Combining N-representability conditions on a budget: one N–O σ bond and four lone pairs of nitrous acid with its N–O3 bond stretched to 1.65 Å

Nitrous acid (HNO₂, SMILES ON=O, with its heavy atoms numbered from the left), with its N–O3 bond stretched from 1.19 to 1.65 Å. It lies in the xy plane. We keep 10 electrons in 8 localized RHF/cc-pVDZ orbitals, and freeze the other 14. Filled in the mean field: 1 = s(O3), 2 = sp(N), 3 = σ(N–O3), 4 = p(O3), 5 = pz(O3). Empty: 6 = σ*(N–O3), 7 = outer p(O3), 8 = outer pz(O3). Outer orbitals lie beyond the valence shells.

H = Σ h_pq E_pq + ½ Σ (pq|rs)(E_pq E_rs − δ_qr E_ps), where E_pq = a_p†a_q + b_p†b_q, and a and b annihilate up and down electrons. Our bounds are for this finite model, defined by these rounded integrals, with h_pq = h_qp, (pq|rs) = (qp|rs) = (rs|pq) and all others zero. Repulsion integrals under 12 were replaced by their mean field. All energies are in millihartree.
h11 = −5995, h22 = −4301, h33 = −5197, h44 = −5344, h55 = −5239, h66 = −5186, h77 = −3646, h88 = −3670, h12 = −16, h13 = −301, h16 = 244, h23 = −320, h24 = −31, h26 = −230, h27 = 37, h34 = 7, h36 = 493, h37 = −27, h47 = 1029, h58 = 1027, h67 = 2
(11|11) = 811, (11|22) = 264, (11|33) = 463, (11|44) = 753, (11|55) = 708, (11|66) = 663, (11|77) = 629, (11|88) = 637, (22|22) = 815, (22|33) = 521, (22|44) = 274, (22|55) = 299, (22|66) = 409, (22|77) = 274, (22|88) = 272, (33|33) = 706, (33|44) = 463, (33|55) = 472, (33|66) = 594, (33|77) = 419, (33|88) = 421, (44|44) = 769, (44|55) = 655, (44|66) = 627, (44|77) = 643, (44|88) = 597, (55|55) = 688, (55|66) = 606, (55|77) = 562, (55|88) = 618, (66|66) = 687, (66|77) = 542, (66|88) = 548, (77|77) = 577, (77|88) = 531, (88|88) = 589
(13|13) = 36, (14|14) = 151, (15|15) = 135, (16|16) = 110, (17|17) = 42, (18|18) = 43, (23|23) = 33, (26|26) = 25, (34|34) = 16, (35|35) = 22, (36|36) = 179, (45|45) = 35, (46|46) = 32, (47|47) = 154, (48|48) = 17, (56|56) = 30, (57|57) = 15, (58|58) = 140, (67|67) = 15, (68|68) = 16, (78|78) = 26
(11|16) = 32, (11|23) = 14, (11|26) = 35, (11|36) = −183, (11|47) = −207, (11|58) = −194, (22|16) = −50, (22|23) = −12, (22|26) = −28, (22|27) = −37, (22|36) = 154, (22|37) = 14, (22|58) = −20, (33|13) = 34, (33|16) = −80, (33|23) = 46, (33|26) = 35, (33|36) = 87, (33|47) = −65, (33|58) = −66, (44|13) = 21, (44|16) = −14, (44|23) = 16, (44|26) = 33, (44|36) = −161, (44|47) = −205, (44|58) = −171, (55|13) = 22, (55|16) = −19, (55|23) = 18, (55|26) = 32, (55|36) = −134, (55|47) = −164, (55|58) = −172, (66|13) = 26, (66|16) = −42, (66|23) = 24, (66|26) = 34, (66|36) = −80, (66|47) = −162, (66|58) = −156, (77|13) = 14, (77|23) = 13, (77|26) = 27, (77|36) = −119, (77|47) = −154, (77|58) = −134, (88|13) = 15, (88|23) = 14, (88|26) = 27, (88|36) = −122, (88|47) = −147, (88|58) = −148
(13|16) = −59, (13|36) = −16, (14|17) = −49, (14|34) = 16, (14|46) = −17, (14|67) = 15, (15|18) = −47, (15|35) = 18, (15|56) = −16, (15|68) = 17, (23|26) = 27, (23|36) = 12, (34|46) = −19, (35|56) = −16, (36|47) = 76, (36|58) = 68, (45|78) = 26, (46|67) = −16, (47|58) = 115, (48|57) = 16, (56|68) = −15

What is the best lower bound on the energy E of the lowest singlet that we can find, if the conditions that we add to P, Q and G may cost 3000 in all? The variational 2-RDM (two-electron reduced density matrix) lower bound, or bootstrap, is a semidefinite program. Its unknowns are the one- and two-body moments (expectation values), and it minimizes ⟨H⟩ under conditions that the true state meets. The moments that it finds, the minimizer, need not be those of any state. They can be taken real, and averaged over spin rotations and the changes of orbitals' signs that leave H unchanged. We start with the sum rules ⟨N⟩ = 10, ⟨E_pq N⟩ = 10⟨E_pq⟩ and ⟨S²⟩ = 0, and with ⟨O†O⟩ ≥ 0 for every O that removes two electrons (the P condition), adds two (Q) or moves one (G).

For orbital 1, say, α1 = a1†a1, β1 = b1†b1, α1′ = 1 − α1, n1 = E11, m1 = 2 − n1, S1 is its spin, and z1 and s1 project on zero and single occupation. A configuration lists the number of electrons in each orbital. The upper bound comes from a truncated configuration-interaction (CI) trial state, here multireference CISD (up to two electrons moved from 22222000, 22022200 or 22211011), at −29809.837. Its main configurations, with their weights rounded down, are 22222000 95.4%, 22022200 1.8%, 22211011 0.43%, 22112110 0.29%, 22122100 0.27%, 22202020 0.27%. We build several such states with the help of full CI, which is affordable here, and pick one with a small error. Full CI also guides the search, by showing how much is left to gain. Numbers are computed in floating point unless they are called proved. Proved bounds are rounded outwards. Unproved energies and gains can be off by 1 in their last digit, as we round them so that they add up. Working uses the printed numbers, an expectation value given without working uses the unrounded moments, and a 0 may be a small number rounded.

P, Q and G give −29812.829, which leaves a gap of 2.992. We show a few of the moments, rounded, in units of 10⁻⁵. We mostly pick ones that differ a lot from the trial state's, or that a test below depends on.
moment | meaning | trial state | minimizer
z1 | s(O3) empty | 289 | 358
m3m4 | holes in σ(N–O3) times holes in p(O3) | 408 | 1511
m4n7 | holes in p(O3) times electrons in outer p(O3) | 1939 | 2342
m5n8 | holes in pz(O3) times electrons in outer pz(O3) | 1616 | 1943
n6n7 | electrons in σ*(N–O3) times electrons in outer p(O3) | 419 | 1530
n7n8 | electrons in outer p(O3) times electrons in outer pz(O3) | 486 | 981
E63² | a pair from σ(N–O3) to σ*(N–O3) | −27226 | −28083
Against the trial state, the minimizer changes the terms of H that move no electrons by +5.71. Among the others, it saves most on moving a pair from σ(N–O3) to σ*(N–O3) (−1.53), then two electrons from p(O3) and pz(O3) to outer p(O3) and outer pz(O3) (−1.49), then a pair from p(O3) to outer p(O3) (−1.02).
With K = n6 + n7 + n8 electrons excited, ⟨K(K − 1)⟩/⟨K⟩ would be 1 for double excitations alone. It is 1.01 in the trial state and 1.52 in the minimizer, whose excitations come in larger bunches.

Erdahl's T1 condition is ⟨O†O + OO†⟩ ≥ 0 for any sum O of products of three annihilators. The three-body terms cancel. T2 is like T1, but for products of a creator followed by two annihilators. The negative eigenvalues of the whole T1 matrix, over spin orbitals, add up to −7326 in those units, with most weight on products of the orbitals 467 (7%), 466 (7%), 357 (6%) and 458 (6%). Those of T2 add up to −42580, led by 3†46 (4%), 6†37 (3%), 3†47 (2%) and 6†58 (2%).

To find the numbered tests, we scan thousands of simple inequalities at the minimizer, and pick a few that it breaks, favouring short ones with a large estimated gain.

(1) X = α5′ + α7 − α8 takes integer values, so X(X − 1) ≥ 0.
⟨½X(X − 1)⟩ = ⟨α8 + α5′α7 − α5′α8 − α7α8⟩ = 649 + 139 − 648 − 209 = −69, which is impossible. The trial state gives 28.1. Mixing in 69/97.1 ≈ 71% of the trial state would repair it, so alone it can close at most that much of the gap.

(2) This tests the amplitude for moving a pair from p(O3) to σ*(N–O3) with the T1 operators u = a4b4a7, v = a3b3a7 and w = a6b6a7, writing (u,v) for ⟨u†v + vu†⟩.
(u,u) = ⟨α4β4α7 + α4′β4′α7′⟩ = ⟨α7 + α4′β4′ − α4′α7 − β4′α7⟩ = 774 + 456 − 773 − 398 = 59
(v,v) = ⟨α3β3α7 + α3′β3′α7′⟩ = ⟨α7 + α3′β3′ − α3′α7 − β3′α7⟩ = 774 + 2093 − 284 − 384 = 2199
(w,w) = ⟨α6β6α7 + α6′β6′α7′⟩ = ⟨1 − α6 − β6 − α7 + α6β6 + α6α7 + β6α7⟩ = 100000 − 3317 − 3317 − 774 + 2854 + 335 + 430 = 96211
(u,v) = ⟨a4†b4†b3a3⟩ = 496
(u,w) = ⟨a6†b6†b4a4⟩ = −3649
(v,w) = ⟨a6†b6†b3a3⟩ = −14041
For O = 17u + 3v + w, (O,O) = 289(59) + 9(2199) + 96211 + 102(496) + 34(−3649) + 6(−14041) = −24667, which is impossible. The trial state gives 8158.

(3) W = 5 S1·S3 − 3 S1·S4 vanishes unless s(O3) has an unpaired electron. If only orbital 3 has one too, W ≥ −15/4, and if only 4 has, W ≥ −¾. If both have, W is ½ in the quartet and −4 or 3 in the doublets. So W ≥ −4 s1.
⟨4 s1 + 5 S1·S3 − 3 S1·S4⟩ = 4(167) + 5(−131) − 3(50) = −137, which is impossible. The trial state gives 66.

(4) X = α5′ + β7 − α8 takes integer values, so X(X − 1) ≥ 0.
⟨½X(X − 1)⟩ = ⟨α8 + α5′β7 − α5′α8 − β7α8⟩ = 649 + 207 − 648 − 282 = −74, which is impossible. The trial state gives 15.8. So alone it can close at most 74/89.8 ≈ 82% of the gap.

Braces limit O to some orbitals. Three sets in braces give the orbitals for each of O's three factors. Doublet or quartet limits O to that spin. We can ask that a few orbitals have a positive reduced density matrix, with only the electron numbers and spins that the other orbitals can complete. Its higher moments are new unknowns, shared with any other condition on those orbitals.
A condition's cost is its number of Lagrange multipliers: one for an equation or inequality, and r(r + 1)/2 for each spin block with r rows, which makes 6304 for P, Q and G. Its least eigenvalue is that of its matrix at the current minimizer, in the moments' units, with a row for each distinct product of operators. Its gain is the rise in the bound when we add it and solve again. A density matrix has a row for each allowed state. Higher moments are chosen to make the least eigenvalue as large as possible, even where kept conditions share them.
These are the candidates, each tried on its own. Some come from the tests. The others are of types drawn at random, with any orbitals picked from many choices for a large estimated gain, at this minimizer or at the one with another candidate added.
condition | cost | least eigenvalue | gain
(a) (4) alone | 1 | – | 0.030
(b) (1) alone | 1 | – | 0.042
(c) T1 on {4,7}{1,2,3,6}{1,2,3,6} | 606 | −321 | 0.176
(d) T1 on {7,8}{1,4,5,6}{1,4,5,6} | 606 | −154 | 0.533
(e) T1 on {4,5,6,7,8} | 875 | −143 | 0.279
(f) density matrix of {4,5,7,8} | 902 | −4.0 | 0.539
(g) density matrix of {5,6,7,8} | 902 | −2.7 | 0.140
(h) quartet T2 on {1,3,4,6,7} | 1275 | −340 | 0.575

Do the gains add? We try some pairs.
conditions | cost | sum of their gains | gain together
(a) and (b) | 2 | 0.072 | 0.044
(a) and (c) | 607 | 0.206 | 0.185
(a) and (h) | 1276 | 0.605 | 0.615
(b) and (d) | 607 | 0.575 | 0.533
(c) and (e) | 1481 | 0.455 | 0.404
(c) and (g) | 1508 | 0.316 | 0.324
(d) and (g) | 1508 | 0.673 | 0.565
(d) and (h) | 1881 | 1.108 | 0.952
(e) and (f) | 1777 | 0.818 | 0.593
(e) and (h) | 2150 | 0.854 | 0.802
(f) and (h) | 2177 | 1.114 | 1.055
(g) and (h) | 2177 | 0.715 | 0.712
Of these pairs, (e) and (f) overlap most, by 0.225. (a) and (h) help each other most, by 0.010.

These are all the combinations that fit the budget and leave no room for another candidate.
conditions | cost | sum of their gains | gain together
(a), (b), (c), (d), (e) and (f) | 2991 | 1.599 | 0.838
(a), (b), (c), (d), (e) and (g) | 2991 | 1.200 | 0.715
(a), (b), (c), (d) and (h) | 2489 | 1.356 | 0.952
(a), (b), (c), (e) and (h) | 2758 | 1.102 | 0.808
(a), (b), (c), (f) and (g) | 2412 | 0.927 | 0.727
(a), (b), (c), (f) and (h) | 2785 | 1.362 | 1.055
(a), (b), (c), (g) and (h) | 2785 | 0.963 | 0.713
(a), (b), (d), (e) and (h) | 2758 | 1.459 | 0.954
(a), (b), (d), (f) and (g) | 2412 | 1.284 | 0.689
(a), (b), (d), (f) and (h) | 2785 | 1.719 | 1.160
(a), (b), (d), (g) and (h) | 2785 | 1.320 | 1.012
(a), (b), (e), (f) and (g) | 2681 | 1.030 | 0.617
We keep (a), (b), (d), (f) and (h). Adding up the separate gains would have made the same choice.

The gap is now 1.832. What is still wrong with the minimizer? The unit is now 10⁻⁴.
moment | meaning | trial state | minimizer
z1 | s(O3) empty | 29 | 32
m5n6 | holes in pz(O3) times electrons in σ*(N–O3) | 76 | 143
n6n8 | electrons in σ*(N–O3) times electrons in outer pz(O3) | 32 | 98
S1·S5 | spin correlation of s(O3) and pz(O3) | 0 | 4
E63² | a pair from σ(N–O3) to σ*(N–O3) | −2723 | −2791
Against the trial state, the minimizer changes the terms of H that move no electrons by +4.64. Among the others, it saves most on moving a pair from σ(N–O3) to σ*(N–O3) (−1.22), then two electrons from p(O3) and pz(O3) to outer p(O3) and outer pz(O3) (−0.72), then a pair from p(O3) to outer p(O3) (−0.71).
⟨K(K − 1)⟩/⟨K⟩ is 1.17, against 1.01 in the trial state.

The negative eigenvalues of T1 add up to −107, led by 566 (17%), 567 (10%), 368 (7%) and 568 (4%). Those of T2 add up to −1311, led by 5†18 (4%), 6†38 (4%), 3†56 (3%) and 1†35 (2%).

(5) W = 5 S1·S3 − 3 S1·S5 vanishes unless s(O3) has an unpaired electron. If only orbital 3 has one too, W ≥ −15/4, and if only 5 has, W ≥ −¾. If both have, W is ½ in the quartet and −4 or 3 in the doublets. So W ≥ −4 s1.
⟨4 s1 + 5 S1·S3 − 3 S1·S5⟩ = 4(17) + 5(−12) − 3(4) = −4, which is impossible. The trial state gives 6.6.

T2′ extends T2 by letting each of its two squares add its own single annihilators, on any of the same orbitals, to O.
Leaving out each addition in turn would lose 0.000, 0.000, 0.105, 0.208 and 0.475. So (4), for one, could now be dropped. For comparison, P, Q and G would leave 1.854 with all of T1 at a cost of 15792, or 0.465 with all of T2′ at a cost of 164856.

For the conditions that we kept, the Lagrange multipliers write H as a constant plus terms with nonnegative expectation values (a sum-of-squares certificate, too long to print). Rounding them and the trial state, checking in exact arithmetic and rounding the result outwards proves −29811.670 ≤ E ≤ −29809.837.
Evaluating the certificate in the trial state shows where the remaining gap is, rounded so as to add up: 0.110 in P, 0.310 in Q, 1.054 in G, 0.083 in T1 on {7,8}{1,4,5,6}{1,4,5,6}, 0.101 in the density matrix of {4,5,7,8} and 0.174 in quartet T2 on {1,3,4,6,7}. The other conditions have under 0.001 each. Full CI gives −29810.194, so 0.357 of the gap is the trial state's own error.